A donor with mass ratio 0.1, odd in z: a moment bootstrap for the energy, and which identities to add

An electron moves at distance r from a charge 1 fixed at the origin, and at distance ρ from the z axis. Its mass is 0.1 along z and 1 across, so throughout, the z terms of ∇² and of products of gradients are divided by 0.1. E is the lowest level with angular momentum 0 about the z axis that is odd in z. In the crystal's effective atomic units
  H = −∇²/2 + V, with V = −1/r.
A large variational calculation gives E ≈ −0.0253939 (computed), and the continuum for this symmetry starts at 0. The task is to prove a lower bound without a basis set.

The configurations are 0 ≤ ρ ≤ r. The lowest state is unique and has no nodes beyond those that its symmetry forces, so it is χ times a function of r and ρ, where χ = z. As ∇²χ = 0, ∇²(χf) = χΔf, where Δf = ∇²f + 2∇χ·∇f/χ. Then
  |∇r|² = 10 − 9ρ²/r², |∇ρ|² = 1, ∇r·∇ρ = ρ/r, Δr = 22/r + 9ρ²/r³, Δρ = 1/ρ.

Let ψ be the lowest state, ⟨X⟩ the mean of X with weight |ψ|², and g = ∇ ln(ψ/χ). For any function f, ⟨f(H − E)⟩ = 0, which after integrating by parts reads
  ⟨f|g|²/2 + f(V − E) − Δf/4⟩ = 0.
For any vector field Y, integrating by parts gives
  ⟨Y·g + div Y/2⟩ = 0,
where div includes the weight |χ|², so that div(h∇v) = ∇h·∇v + hΔv. Here Y and ∇f must stay bounded near the charges, have no jumps, and grow at most like a power, so that no boundary term is left. The bootstrap keeps a few of these identities, forgets that they come from a wave function, and allows any probability distribution of the configuration and of g that satisfies them. The bound is the lowest energy of any allowed distribution. An identity that this distribution already satisfies can't improve it alone. One that it violates may not either, if other distributions tie with it. To prove a bound, add the identities with multipliers, so that f and Y become sums, and κ multiplies the virial theorem, ⟨|g|²/2 − V′/2⟩ = 0, where V′ is the derivative of V with respect to a dilation, which multiplies each term by its degree in length. Completing the square in g gives
  ⟨f(V − E) − κV′/2 − Δf/4 + div Y/2 − |Y|²/(2(f + κ))⟩ ≤ 0, provided that f ≥ 0 and f + κ ≥ 0.
So if the function in these brackets is nowhere negative with E₀ in place of E, then (E − E₀)⟨f⟩ ≥ 0, and E ≥ E₀. “Proved” means that this was verified rigorously for all configurations by Bernstein subdivision. Proved bounds are rounded down, and the gaps and their percentages come from the bounds and E as printed. Limits are for ε → 0⁺, and a vanishing probability can still add to a mean that is large there. The distributions are rounded, so they meet even the kept identities only to within about 3% of their terms.

Each round scans a list of 17 simple identities for single additions, taking each f with its matching Y. It also looks for groups, by adding all the identities up to some degree and, if they gain, dropping the least useful in turn. It sets aside additions that gain too little, are numerically doubtful, or would bring more than 6 new identities or 17 in all. Of the rest it keeps the one with the largest estimate of ln(old gap/new gap)/(n + 1), even if another has a better bound. Here n is the number of identities added, and the gap is to the computed E. Any other additions shown are picked afterwards, and only if their bounds are worse and don't nearly tie. The tests on the distributions also come afterwards, and play no part in the choice.

Start with (1) and (2):
  (1) f = 1: ⟨|g|²⟩/2 − ⟨1/r⟩ − E = 0.
  (2) Y = ∇r: ⟨∇r·g⟩ + 11⟨1/r⟩ + 9⟨ρ²/r³⟩/2 = 0.
With f = 1 and Y = 0.091∇r, E ≥ −0.0415 is proved, which leaves a gap of 0.016 to the computed E.
The allowed distribution with the lowest energy is about this one (computed), which no wave function has:
  probability 1 at r = 20, ρ = 0 (along the axis), with g = −0.091∇r
  probability 0.033ε at r = ε, ρ = 0 (at the origin, along the axis), with g = −0.091∇r

Round 1. Some of the candidate identities, tested on this distribution with E = −0.0415:
  (3) Y = ρ∇ρ: ⟨ρ∇ρ·g⟩ + 1 = 0.
    Here the left side is 0 + 1.00 ≈ 1.00.
  (4) f = r: ⟨r|g|²⟩/2 − 11⟨1/r⟩/2 − 9⟨ρ²/r³⟩/4 − 1 − E⟨r⟩ = 0.
    Here the left side is 0.83 − 0.46 + 0 − 1.00 + 0.83 ≈ 0.20.
  (5) Y = r∇r: ⟨r∇r·g⟩ + 16 = 0.
    Here the left side is −18.2 + 16.0 ≈ −2.2.
  (6) The virial theorem, from ⟨[H, G]⟩ = 0 for the generator G of dilations: ⟨|g|²⟩/2 − ⟨1/r⟩/2 = 0.
    Here the left side is 0.0414 − 0.0415 ≈ −0.0001.
  (7) f = ρ²: ⟨ρ²|g|²⟩/2 − 1 − ⟨ρ²/r⟩ − E⟨ρ²⟩ = 0.
    Here the left side is 0 − 1.00 + 0 + 0 ≈ −1.00.
  (8) Y = ρ²∇r: ⟨ρ²∇r·g⟩ + 12⟨ρ²/r⟩ + 9⟨ρ⁴/r³⟩/2 = 0.
    Here the left side is 0 + 0 + 0 ≈ 0.00.
Adding identities to those kept so far would give (computed):
  (3), (4) and (5): E ≥ −0.0364
  (6): no gain (meaning under about 1% of what is left to gain)
  (7) and (8): no gain
Keep (3), (4) and (5). Leaving one of them out would give, for example (computed):
  (4) and (5) alone: no gain
  (3) and (4) alone: no gain
With f = 1 + 0.118r and Y = (0.156 + 0.01r)∇r + 0.0219ρ∇ρ, E ≥ −0.0366 is proved, which leaves a gap of 0.011.
The allowed distribution with the lowest energy is about this one (computed), which no wave function has:
  probability 1 at r = 9, ρ = 0 (along the axis), with g = −0.119∇r
  probability 4.7ε at r = 1/ε, ρ = 0 (far away, along the axis), with g = −0.0847∇r
  probability 3.7ε at r = 1/ε, ρ = 1/ε (far away, perpendicular to the axis), with g = −0.0847∇r − 0.186∇ρ

Round 2. Some of the candidate identities, tested on this distribution with E = −0.0366:
  (9) f = r³: ⟨r³|g|²⟩/2 − 63⟨r⟩/2 + 27⟨ρ²/r⟩/4 − ⟨r²⟩ − E⟨r³⟩ = 0.
    Here the left side tends to +∞.
  (10) Y = r³∇r: ⟨r³∇r·g⟩ + 26⟨r²⟩ − 9⟨ρ²⟩ = 0.
    Here the left side tends to −∞.
  (7) as above.
    Here the left side tends to +∞.
  (8) as above.
    Here the left side tends to −∞.
  (11) f = rρ²: ⟨rρ²|g|²⟩/2 − ⟨r⟩ − 13⟨ρ²/r⟩/2 − 9⟨ρ⁴/r³⟩/4 − ⟨ρ²⟩ − E⟨rρ²⟩ = 0.
    Here the left side tends to +∞.
  (12) Y = rρ²∇r: ⟨rρ²∇r·g⟩ + 17⟨ρ²⟩ = 0.
    Here the left side tends to −∞.
Adding identities to those kept so far would give (computed):
  (9) and (10): E ≥ −0.0322
  (7) and (8): E ≥ −0.0285
  (11) and (12): E ≥ −0.0298
Keep (7) and (8). Leaving one of them out would give, for example (computed):
  (7) alone: E ≥ −0.0289
With f = 1 + 0.04r + 0.005ρ² and Y = (0.113 + 0.003r + 0.00004ρ²)∇r + 0.0278ρ∇ρ, E ≥ −0.0286 is proved, which leaves a gap of 0.0032.
One more round was tried, but did not end in a better proved bound.

With 7 identities, the gap is 20% of the first one, and 13% of the binding energy.